A local energy with a node for a well between two plateaus

(a) A particle on the line has H = −d²/dx² + V with V = (1/4) tanh³x + 4 tanh²x − (1/4) tanh x (ħ²/2m = 1). E₀ < E₁ < … are its levels. Bound the excited level E₁.
(b) As in (a), with V = (1/4) tanh³x + 12 tanh²x − (1/4) tanh x.
(c) As in (a), with V = (1/4) tanh³x + 20 tanh²x − (1/4) tanh x.

Bounds are rounded outwards (lower ones down, upper ones up). Gaps and percentages come from the rounded numbers as printed.

(a) Put t = tanh x ∈ (−1, 1), so that t′ = 1 − t² and V = t³/4 + 4t² − t/4, which tends to 4 on the left and 4 on the right.

Let ξ = P exp(−∫W dx) have one node. States that vanish at ξ's node form a subspace of codimension one, on which Barta's argument works on each side, so E₁ ≥ inf U with U = Hξ/ξ = V + W′ − W² + (2WP′ − P″)/P. W is chosen to cancel the pole, and primes mean d/dx.

Take P = t and W = 0. Then
  2WP′ − P″ = 2t − 2t³ = (2 − 2t²)t
  V + W′ − W² = t³/4 + 4t² − t/4
  U = t³/4 + 2t² − t/4 + 2
  U − 15/8 = t³/4 + 2t² − t/4 + 1/8 = (1/8)(t − 1)² + t²(t/4 + 15/8) ≥ 0
so E₁ ≥ 15/8 = 1.875.

Take P = t and W = 3t/5. Then
  2WP′ − P″ = 16t/5 − 16t³/5 = (16/5 − 16t²/5)t
  V + W′ − W² = t³/4 + 76t²/25 − t/4 + 3/5
  U = t³/4 − 4t²/25 − t/4 + 19/5
  U − 3907/1080 = t³/4 − 4t²/25 − t/4 + 197/1080 = (t − 5/6)²(t/4 + 77/300) + (1/240)(t + 1) ≥ 0
so E₁ ≥ 3907/1080 > 3.617.

Upper bound. The eigenvalues of H on any two-dimensional subspace, its Ritz values, lie above E₀ and E₁ in turn. Take φ = (sech x)^(1/2) and the orthogonal χ = tφ. Matrix elements are taken as (g, Hh) = ∫(g′h′ + Vgh). Averaging over the normalized φ², (n + 1)⟨tⁿ⁺¹⟩ = n⟨tⁿ⁻¹⟩, so ⟨t⟩ = 0, ⟨t²⟩ = 1/2, ⟨t³⟩ = 0, ⟨t⁴⟩ = 3/8 and ⟨t⁵⟩ = 0. Then
  (φ, Hφ) = ⟨t³/4 + 17t²/4 − t/4⟩ = 17/8
  (φ, Hχ) = ⟨t⁴/4 + 19t³/4 − t²/4 − t/2⟩ = 3/32 − 1/8 = −1/32
  (χ, Hχ) = ⟨t⁵/4 + 25t⁴/4 − t³/4 − 3t² + 1⟩ = 75/32 − 3/2 + 1 = 59/32
  ‖χ‖² = ⟨t²⟩ = 1/2
The Ritz values solve (E − 17/8)(E − 59/16) = 1/512, so E₀ ≤ 93/32 − √((25/32)² + 1/512) = 93/32 − √627/32 < 2.124 and E₁ ≤ 93/32 + √((25/32)² + 1/512) = 93/32 + √627/32 < 3.689.

So 3.617 ≤ E₁ ≤ 3.689, a gap of 3.4% of the spacing E₁ − E₀ (2.13). Numerically (uncertified) E₁ ≈ 3.6852. On the same scale the lower bounds 1.875 and 3.617 miss it by 85% and 3.2%, and the upper by 0.18%.

(b) Put t = tanh x ∈ (−1, 1), so that t′ = 1 − t² and V = t³/4 + 12t² − t/4, which tends to 12 on the left and 12 on the right.

Take P = t − 1/300 and W = 2t − 1/100. Then
  2WP′ − P″ = −6t³ + t²/50 + 6t − 1/50 = (6 − 6t²)(t − 1/300)
  V + W′ − W² = t³/4 + 6t² − 21t/100 + 19999/10000
  U = t³/4 − 21t/100 + 79999/10000
  U − 198/25 = t³/4 − 21t/100 + 799/10000 = (t − 11/20)²(t/4 + 83/320) + (1/64)(t − 1/100)² + 23/16000 ≥ 0
so E₁ ≥ 198/25 = 7.92.

Upper bound. Take φ = sech²x and the orthogonal χ = tφ. Averaging over the normalized φ², (n + 4)⟨tⁿ⁺¹⟩ = n⟨tⁿ⁻¹⟩, so ⟨t⟩ = 0, ⟨t²⟩ = 1/5, ⟨t³⟩ = 0, ⟨t⁴⟩ = 3/35 and ⟨t⁵⟩ = 0. Then
  (φ, Hφ) = ⟨t³/4 + 16t² − t/4⟩ = 16/5
  (φ, Hχ) = ⟨t⁴/4 + 18t³ − t²/4 − 2t⟩ = 3/140 − 1/20 = −1/35
  (χ, Hχ) = ⟨t⁵/4 + 21t⁴ − t³/4 − 6t² + 1⟩ = 9/5 − 6/5 + 1 = 8/5
  ‖χ‖² = ⟨t²⟩ = 1/5
The Ritz values solve (E − 16/5)(E − 8) = 1/245, so E₀ ≤ 28/5 − √((12/5)² + 1/245) = 28/5 − √7061/35 < 3.1992 and E₁ ≤ 28/5 + √((12/5)² + 1/245) = 28/5 + √7061/35 < 8.0009.

So 7.9200 ≤ E₁ ≤ 8.0009, a gap of 1.6% of the spacing E₁ − E₀ (5.00). Numerically (uncertified) E₁ ≈ 8.00000. On the same scale the lower bound misses it by 1.6%, and the upper by 0.018%.

(c) Put t = tanh x ∈ (−1, 1), so that t′ = 1 − t² and V = t³/4 + 20t² − t/4, which tends to 20 on the left and 20 on the right.

Take P = t − 1/400 and W = 3t − 1/100. Then
  2WP′ − P″ = −8t³ + t²/50 + 8t − 1/50 = (8 − 8t²)(t − 1/400)
  V + W′ − W² = t³/4 + 8t² − 19t/100 + 29999/10000
  U = t³/4 − 19t/100 + 109999/10000
  U − 164/15 = t³/4 − 19t/100 + 1997/30000 = (1/4)(t − 1/2)²(t + 1) + (61/15000 − t/400) ≥ 0
so E₁ ≥ 164/15 > 10.9333.

Upper bound. Take φ = sech³x and the orthogonal χ = tφ. Averaging over the normalized φ², (n + 6)⟨tⁿ⁺¹⟩ = n⟨tⁿ⁻¹⟩, so ⟨t⟩ = 0, ⟨t²⟩ = 1/7, ⟨t³⟩ = 0, ⟨t⁴⟩ = 1/21 and ⟨t⁵⟩ = 0. Then
  (φ, Hφ) = ⟨t³/4 + 29t² − t/4⟩ = 29/7
  (φ, Hχ) = ⟨t⁴/4 + 32t³ − t²/4 − 3t⟩ = 1/84 − 1/28 = −1/42
  (χ, Hχ) = ⟨t⁵/4 + 36t⁴ − t³/4 − 8t² + 1⟩ = 12/7 − 8/7 + 1 = 11/7
  ‖χ‖² = ⟨t²⟩ = 1/7
The Ritz values solve (E − 29/7)(E − 11) = 1/252, so E₀ ≤ 53/7 − √((24/7)² + 1/252) = 53/7 − √20743/42 < 4.1423 and E₁ ≤ 53/7 + √((24/7)² + 1/252) = 53/7 + √20743/42 < 11.0006.

So 10.9333 ≤ E₁ ≤ 11.0006, a gap of 0.96% of the spacing E₁ − E₀ (7.00). Numerically (uncertified) E₁ ≈ 10.99991. On the same scale the lower bound misses it by 0.95%, and the upper by 0.0099%.